Bounds on ground-state correlations in the Hubbard model on the trimerized chain at n = 1

Spin-½ electrons move on an infinite one-dimensional lattice with sites A, B and C in each cell. Each cell's bonds, with the far end's cell offset in brackets, are of two types:
  α (in trimers): A–B, B–C, with t = 1
  β (between trimers): C–A(1), with t = 0.3
Each site has two bonds.

  H = −Σ_bonds t T_ij + Σ_sites (U/2) q_i²,

with T_ij = Σ_σ (c†_iσ c_jσ + h.c.) and q_i = n_i − 1. Here U = 6. There is n = 1 electron per site, and e is the ground-state energy per site. What can be proved about ⟨q(B0)²⟩ and ⟨S(A0)·S(B0)⟩, with S_i the spin at i, and about other local means, in any ground state averaged over the translations and point symmetries of H? Sites are named by position, so B1 is site B of cell 1.

Bounds and proved ranges are rounded outwards (lower ends down, upper ends up). Percentages and ratios come from the printed numbers.

Averaging also over spin rotations and the particle–hole symmetry changes none of the means bounded here. The state's expectation values (moments) have the given density, and obey four more kinds of constraint. Minimizing and maximizing a mean over all symmetric moments that do so is a semidefinite program, whose dual certifies the range.

Positivity: ⟨O†O⟩ ≥ 0 for every O on one bond, and for all linear combinations of the following. Operators are taken from windows: those of radius 0 to 4, counted in bonds, around the site B0 hold 1, 3, 5, 7 and 9 sites. The largest supplies c_i; b_i. That of radius 3 supplies S_i; {n_i, n_i²}; c_i c_i; c†_i c_j; c_i c_j; q_i c_j; S_i c_j; c†_i c_j c_j; S_i S_j; c†_i c_j c_k. Here a pair i, j is a bond; a triple i, j, k is any three connected sites; b_iσ = (2n_i,−σ − 1)c_iσ. Adjoints and all spin components are included. Positivity is also imposed for all O on the sites B0 C0 A1 B1. These involve 801 moments and give e ≥ −0.31533.

Energy: a ground state lies below every trial state. Uncorrelated sites, filled at random so as to minimize just the on-site terms, have energy 0. A Hartree–Fock state in a doubled cell (local spins up to 0.47, hardly any net spin) gives e ≤ −0.22843. Matrix-product states of bond dimension 16, 40 and 100 give e ≤ −0.31143, −0.31151 and −0.31152. So the moments' energy is held below −0.31152.

Stationarity: ⟨[H, O]⟩ = 0 for every number-conserving O. A search among O of low degree gave 21 independent equations with no new moments, raising the bound to −0.31526. Examples follow. We write P_ij = c†_i↑ c†_i↓ c_j↓ c_j↑ + h.c., X_ij = Σ_σ (c†_iσ c_jσ + h.c.)(n_i,−σ − ½), Y_ij = Σ_σ (c†_iσ c_jσ + h.c.)(n_i,−σ − n_j,−σ)², S_ij = ½ c†_i σ c_j + h.c. (σ being the Pauli matrices) and R_kij = c†_k↑ c†_k↓ (c_i↓ c_j↑ + c_j↓ c_i↑) + h.c.
O = Σ_σ (n_i,−σ − ½) c†_iσ c_jσ − h.c., with i = B1, j = A1, gives after merging equivalent terms
  −1 + 2⟨q(B1)²⟩ − ⟨q(A1) q(B1)⟩ + 4⟨S(A1)·S(B1)⟩ + 2⟨P(A1,B1)⟩ + 3⟨Y(A1,B1)⟩ + 0.3⟨X(B1,C0)⟩ − 0.5⟨q(B1) T(A1,C1)⟩ + 2⟨S(B1)·S(A1,C1)⟩ + ⟨R(B1,A1,C1)⟩ = 0.
From the best trial state's unrounded means these terms are about −1.00, 0.24, 0.06, −1.74, 0.12, 2.37, 0.002, 0.06, −0.23 and 0.12, which cancel to two decimals. Without stationarity, the moments found at the lowest and highest ⟨q(B0)²⟩ make it −0.37 and 0.37.
O = Σ_σ (n_i,−σ − ½) c†_iσ c_jσ − h.c., with i = A1, j = B1, gives after merging equivalent terms
  −1 + 2⟨q(A1)²⟩ − ⟨q(A1) q(B1)⟩ + 4⟨S(A1)·S(B1)⟩ + 2⟨P(A1,B1)⟩ + 3⟨Y(A1,B1)⟩ + ⟨X(A1,C1)⟩ − 0.15⟨q(A1) T(C0,B1)⟩ + 0.6⟨S(A1)·S(C0,B1)⟩ + 0.3⟨R(A1,C0,B1)⟩ = 0.
From the best trial state's unrounded means these terms are about −1.0000, 0.1388, 0.0598, −1.7409, 0.1195, 2.3703, 0.0584, 0.0046, −0.0195 and 0.0091, with sum 0.0001. Without stationarity, the moments found at the lowest and highest ⟨q(B0)²⟩ make it −0.34 and 0.33.
O = Σ_σ (n_i,−σ − ½) c†_iσ c_jσ − h.c., with i = A1, j = C0, gives after merging equivalent terms
  −0.3 + 0.6⟨q(C0)²⟩ + ⟨X(A1,B0)⟩ − 0.3⟨q(C0) q(A1)⟩ + 1.2⟨S(C0)·S(A1)⟩ + 0.6⟨P(C0,A1)⟩ + 3⟨Y(C0,A1)⟩ − 0.5⟨q(A1) T(C0,B1)⟩ + 2⟨S(A1)·S(C0,B1)⟩ + ⟨R(A1,C0,B1)⟩ = 0.
From the best trial state's unrounded means these terms are about −0.300, 0.042, 0.017, 0.001, −0.250, 0.003, 0.507, 0.015, −0.065 and 0.030, which cancel to three decimals.

Stability: the state is a ground state of H − μN for some chemical potential μ, so ⟨O†[H − μN, O]⟩ ≥ 0. This is imposed for linear combinations of one-site operators from the window of radius 3. Particle–hole symmetry allows μ = 0, so they may add or remove particles. For Hermitian O it is the sum rule ⟨[O, [H, O]]⟩ ≥ 0:
  O = q(B0) gives 2⟨T(A0,B0)⟩ ≥ 0.

The table has the proved ranges as constraints are added, and then as some are weakened again.
constraints | ⟨q(B0)²⟩ | ⟨S(A0)·S(B0)⟩ | seconds
single bonds and energy | 0.0133 to 0.4120 | −0.7401 to −0.1133 | <0.1
positivity and energy | 0.0968 to 0.1479 | −0.4479 to −0.4156 | 4
+ stationarity | 0.1180 to 0.1275 | −0.4375 to −0.4201 | 3
+ stability | 0.1180 to 0.1275 | −0.4375 to −0.4201 | 4
all four, with the mean-field ceiling −0.22843 | 0.0834 to 0.1807 | −0.4381 to −0.2210 | 3
no energy ceiling | 0.0000 to 0.1857 | −0.4381 to 0.2500 | 4
no energy ceiling and no stability | 0.0000 to 1.0000 | −0.4381 to 0.2500 | 3
For ⟨q(B0)²⟩, stationarity narrows the range by 81%. With no ceiling it is 20 times as wide, and there stability cuts 81% of the range. For ⟨S(A0)·S(B0)⟩, stationarity narrows the range by 46%. With no ceiling it is 40 times as wide.

With all constraints, the proved ranges are these, beside uncertified values.
mean | bonds apart | proved range | best trial state | mean field
⟨q(B0)²⟩ | 0 | 0.1180 to 0.1275 | 0.1204 | 0.1043
⟨q(A0)²⟩ | 0 | 0.0678 to 0.0775 | 0.0694 | 0.0581
⟨T(A0,B0)⟩ | 1 | 0.815 to 0.844 | 0.828 | 0.645
⟨T(C0,A1)⟩ | 1 | 0.169 to 0.317 | 0.190 | 0.189
⟨S(A0)·S(B0)⟩ | 1 | −0.4375 to −0.4201 | −0.4352 | −0.2481
⟨S(C0)·S(A1)⟩ | 1 | −0.383 to −0.104 | −0.208 | −0.224
⟨S(A0)·S(C0)⟩ | 2 | 0.187 to 0.220 | 0.215 | 0.221
⟨S(B0)·S(A1)⟩ | 2 | −0.008 to 0.185 | 0.090 | 0.209
⟨q(A0) q(B0)⟩ | 1 | −0.0618 to −0.0584 | −0.0597 | −0.0520
⟨q(C0) q(A1)⟩ | 1 | −0.0099 to −0.0025 | −0.0042 | −0.0045
⟨q(A0) q(C0)⟩ | 2 | −0.0090 to −0.0015 | −0.0049 | −0.0015
⟨q(B0) q(A1)⟩ | 2 | −0.008 to 0.006 | −0.0004 | −0.0001
⟨P(A0,B0)⟩ | 1 | 0.0585 to 0.0614 | 0.0597 | 0.0520
⟨P(C0,A1)⟩ | 1 | 0.0028 to 0.0095 | 0.0042 | 0.0045

The sign of the spin correlation is antiferromagnetic for ⟨S(A0)·S(B0)⟩ and ⟨S(C0)·S(A1)⟩, and ferromagnetic for ⟨S(A0)·S(C0)⟩, and left open for ⟨S(B0)·S(A1)⟩. The ranges prove, for instance, ⟨q(B0)²⟩ > ⟨q(A0)²⟩, ⟨T(A0,B0)⟩ > ⟨T(C0,A1)⟩, ⟨S(C0)·S(A1)⟩ > ⟨S(A0)·S(B0)⟩ and ⟨S(A0)·S(C0)⟩ > ⟨S(B0)·S(A1)⟩. They exclude the mean-field value of 8 of these means. The energy itself is known to 1.2% of the 0.31152 gained over the uncorrelated sites: −0.31526 ≤ e ≤ −0.31152.